Exactly solvable pieces for the spin-1 Heisenberg model on the trellis lattice with the diagonals of its squares, J = (1, 1, 1, 1)

Spins 1 sit on the infinite trellis lattice with the diagonals of its squares. Its 2D cell has two sites (A1, A2), and A1(1,0) is A1 shifted by (1,0) cells. Each cell's seven bonds form four symmetry classes:
class 1, J₁ = 1: A1–A1(1,0), A2–A2(1,0) (making chains)
class 2, J₂ = 1: A1–A2(0,−1), A1–A2(1,−1) (making chains)
class 3, J₃ = 1: A1–A2 (making dimers)
class 4, J₄ = 1: A1–A2(1,0), A1–A2(−1,0) (diagonals, making chains)
H = Σ J Sᵢ·Sⱼ counts each bond once, with ħ = 1. Bound the ground-state energy per site, e.

Decimal bounds are rounded outwards (lower ones down, upper ones up). Gaps and percentages come from the printed numbers.

Let cₖ be the mean of ⟨S·S⟩ over class k. The classes have 1, 1, 1/2 and 1 bonds per site, so e = c₁ + c₂ + (1/2)c₃ + c₄. An operator inequality on a small piece, averaged over its symmetry copies, constrains c₁, c₂, c₃ and c₄ in any state. Minimizing e under such constraints gives a lower bound. A piece's sites are numbered as listed, and a sum of spins shares its letter with its quantum number.

Single bonds allow −2 ≤ c₁, c₂, c₃, c₄ ≤ 1, so e ≥ −7, with the optimum c = (−2, −2, −2, −2).

Stars.
(a) On the seven-arm star {A1, A2, A1(1,0), A1(−1,0), A2(1,0), A2(−1,0), A2(0,−1), A2(1,−1)}, K = S₂+…+S₈ and T = S₁+K give S₁·K = (1/2)T(T+1) − (1/2)K(K+1) − 1, with minimum −8 at (K, T) = (7, 6) (next −7 at (6, 5), then −6 at (5, 4)). Its bonds 1–3, 1–4 (class 1), 1–7, 1–8 (class 2), 1–2 (class 3) and 1–5, 1–6 (class 4) give 2c₁ + 2c₂ + c₃ + 2c₄ ≥ −8, which the last optimum's −14 violates.
By (a), e = (1/2)(2c₁ + 2c₂ + c₃ + 2c₄) ≥ −4, now at c = (−1, −3/2, −1, −1).

Simplices.
(b) On the triangle {A1, A1(−1,0), A2(0,−1)}, T = S₁+S₂+S₃ gives S₁·S₂ + S₁·S₃ + S₂·S₃ = (1/2)T(T+1) − 3, with minimum −3 at T = 0 (next −2 at 1, then 0 at 2). Its bonds 1–2 (class 1) and 1–3, 2–3 (class 2) give c₁ + 2c₂ ≥ −3, which the last optimum's −4 violates.
(c) On the tetrahedron {A1, A2, A1(1,0), A2(1,0)}, T = S₁+S₂+S₃+S₄ gives S₁·S₂ + S₁·S₃ + S₁·S₄ + S₂·S₃ + S₂·S₄ + S₃·S₄ = (1/2)T(T+1) − 4, with minimum −4 at T = 0 (next −3 at 1, then −1 at 2). Its bonds 1–3, 2–4 (class 1), 1–2, 3–4 (class 3) and 1–4, 2–3 (class 4) give 2c₁ + 2c₃ + 2c₄ ≥ −4, which the last optimum's −6 violates.
The new optimum also rests on a piece of an earlier kind.
(d) On the two-arm star {A1, A2(1,0), A2(−1,0)}, K = S₂+S₃ and T = S₁+K give S₁·K = (1/2)T(T+1) − (1/2)K(K+1) − 1, with minimum −3 at (K, T) = (2, 1) (next −2 at (1, 0), then −1 at (1, 1) and (2, 2)). Its two bonds of class 4 give 2c₄ ≥ −3, which the last optimum's −2 satisfies.
By (d), (b) and (c), e = (1/4)(2c₄) + (1/2)(c₁ + 2c₂) + (1/4)(2c₁ + 2c₃ + 2c₄) ≥ −3/4 − 3/2 − 1 = −13/4, now at c = (−1, −1, 1/2, −3/2).

Complete multipartite pieces gain nothing, as c = (−1, −1, 1/2, −3/2) still satisfies all 6 inequalities kept for these pieces, which aren't listed here.

Pieces with weighted inner bonds.
(e) On the 6-site piece {A1, A2(0,−1), A2(1,−1), A2, A2(1,0), A2(−1,0)}, K = S₂+S₃, L = S₅+S₆, M = S₄+L, N = K+M and T = S₁+N give 2S₁·N + S₄·L + S₂·S₃ = T(T+1) − N(N+1) + (1/2)M(M+1) − (1/2)L(L+1) + (1/2)K(K+1) − 5, with minimum −10 at (K, L, M, N, T) = (1, 2, 1, 2, 1), (1, 2, 2, 3, 2), (2, 2, 1, 3, 2) and (2, 2, 2, 4, 3) (next −9). Its bonds 2–3, 4–5, 4–6 (class 1), 1–2, 1–3 (class 2), 1–4 (class 3) and 1–5, 1–6 (class 4), counted with their weights, give 3c₁ + 4c₂ + 2c₃ + 4c₄ ≥ −10, which the last optimum's −12 violates.
(f) On the three-triangle windmill {A1, A1(1,0), A2(1,0), A1(−1,0), A2(−1,0), A2(0,−1), A2(1,−1)}, K = S₂+S₃, L = S₄+S₅, M = S₆+S₇, N = K+L+M and T = S₁+N give 2S₁·N + S₆·S₇ + S₄·S₅ + S₂·S₃ = T(T+1) − N(N+1) + (1/2)M(M+1) + (1/2)L(L+1) + (1/2)K(K+1) − 8, with minimum −11 at (K, L, M, N, T) = (1, 1, 1, 3, 2), (1, 1, 2, 4, 3), (1, 2, 2, 5, 4) and (2, 2, 2, 6, 5) (next −10), up to swapping like groups of sites. Its bonds 1–2, 1–4, 6–7 (class 1), 1–6, 1–7 (class 2), 2–3, 4–5 (class 3) and 1–3, 1–5 (class 4), counted with their weights, give 5c₁ + 4c₂ + 2c₃ + 4c₄ ≥ −11, which the last optimum's −14 violates.
By (e) and (f), e = (1/8)(3c₁ + 4c₂ + 2c₃ + 4c₄) + (1/8)(5c₁ + 4c₂ + 2c₃ + 4c₄) ≥ −5/4 − 11/8 = −21/8, now at c = (−1/2, −11/12, −1/6, −9/8).

Trial states give upper bounds.
Point the spins in a plane, with A1 at 0°, A2 at 0°, and turn them by 165° and 255° per cell along the two axes. Then c₁ = cos 165°, c₂ = (1/2)cos 90° + (1/2)cos 105°, c₃ = cos 0° and c₄ = cos 165°, so e ≤ −1.5612.
Put A2 down and A1 up in every cell. Then 0 of 2, 2 of 2, 1 of 1 and 2 of 2 bonds are antiparallel, so c = (1, −1, −1, −1) and e ≤ −3/2 = −1.5.
On each antiparallel bond, with i up and j down, now apply exp(−2iθ SˣᵢSʸⱼ), and write s = sin θ, u = cos θ. These gates commute, and a partner of spin S shortens a site's mean spin by u^(2S). Summing 2S over a site's partners gives m = 10. With g = uᵐ⁻¹, a gated bond's ⟨S·S⟩ is multiplied by gᵢgⱼ + s(gᵢ + gⱼ), and any other's by u^(2S) for each partner that its ends don't share:
  c₁ = u⁸
  c₂ = −u¹⁸ − 2su⁹
  c₃ = −u¹⁸ − 2su⁹
  c₄ = −u¹⁸ − 2su⁹
At s = 0.12, c ≈ (0.943632, −1.102455, −1.102455, −1.102455) and e ≤ −1.8125.

Each row keeps the pieces above it, except in the last column. Gaps run from the exact fractions above to the −1.8125 of the gated state, relative to its magnitude.
pieces added | inequalities kept for these pieces (the strongest for each left side) | e ≥ | gap | e ≥ from these and single bonds
single bonds | 8 | −7.0000 | 286% | −7.0000
stars | 36 | −4.0000 | 121% | −4.0000
simplices | 2 | −3.2500 | 79% | −3.5000
complete multipartite pieces | 6 | −3.2500 | 79% | −4.7500
pieces with weighted inner bonds | 339 | −2.6250 | 45% | −2.6250
The last column also rests on:
  2c₁ + 2c₂ ≥ −6, from equal weights on the square {A1, A2(0,−1), A1(−1,0), A2(1,−1)} (opposite corners first)
  2c₂ + 2c₃ + 2c₄ ≥ −8, from equal weights on the complete bipartite graph of 2 + 3 sites {A1, A1(1,0), A2, A2(1,0), A2(1,−1)}
  4c₁ + 4c₄ ≥ −10, from equal weights on the complete bipartite graph of 2 + 4 sites {A1, A2, A1(1,0), A1(−1,0), A2(1,0), A2(−1,0)}
  for simplices, e = (1/2)c₄ + (1/2)(c₁ + 2c₂) + (1/4)(2c₁ + 2c₃ + 2c₄) ≥ −1 − 3/2 − 1 = −7/2
  for complete multipartite pieces, e = (1/4)(2c₁ + 2c₂) + (1/4)(2c₂ + 2c₃ + 2c₄) + (1/8)(4c₁ + 4c₄) ≥ −3/2 − 2 − 5/4 = −19/4
Of the inequalities kept in all rows together, 374 aren't printed above, as no bound in the table needs them.

So −2.6250 ≤ e ≤ −1.8125. The gated state leaves slack 1.8063 in (e) and 4.6936 in (f). Multiplied by 1/8 and 1/8, that is 28% and 72% of the gap of 0.8125. With e ≤ −1.8125, single bonds and the lettered inequalities force c₂ ≤ 0.688; c₄ ≥ −1.500.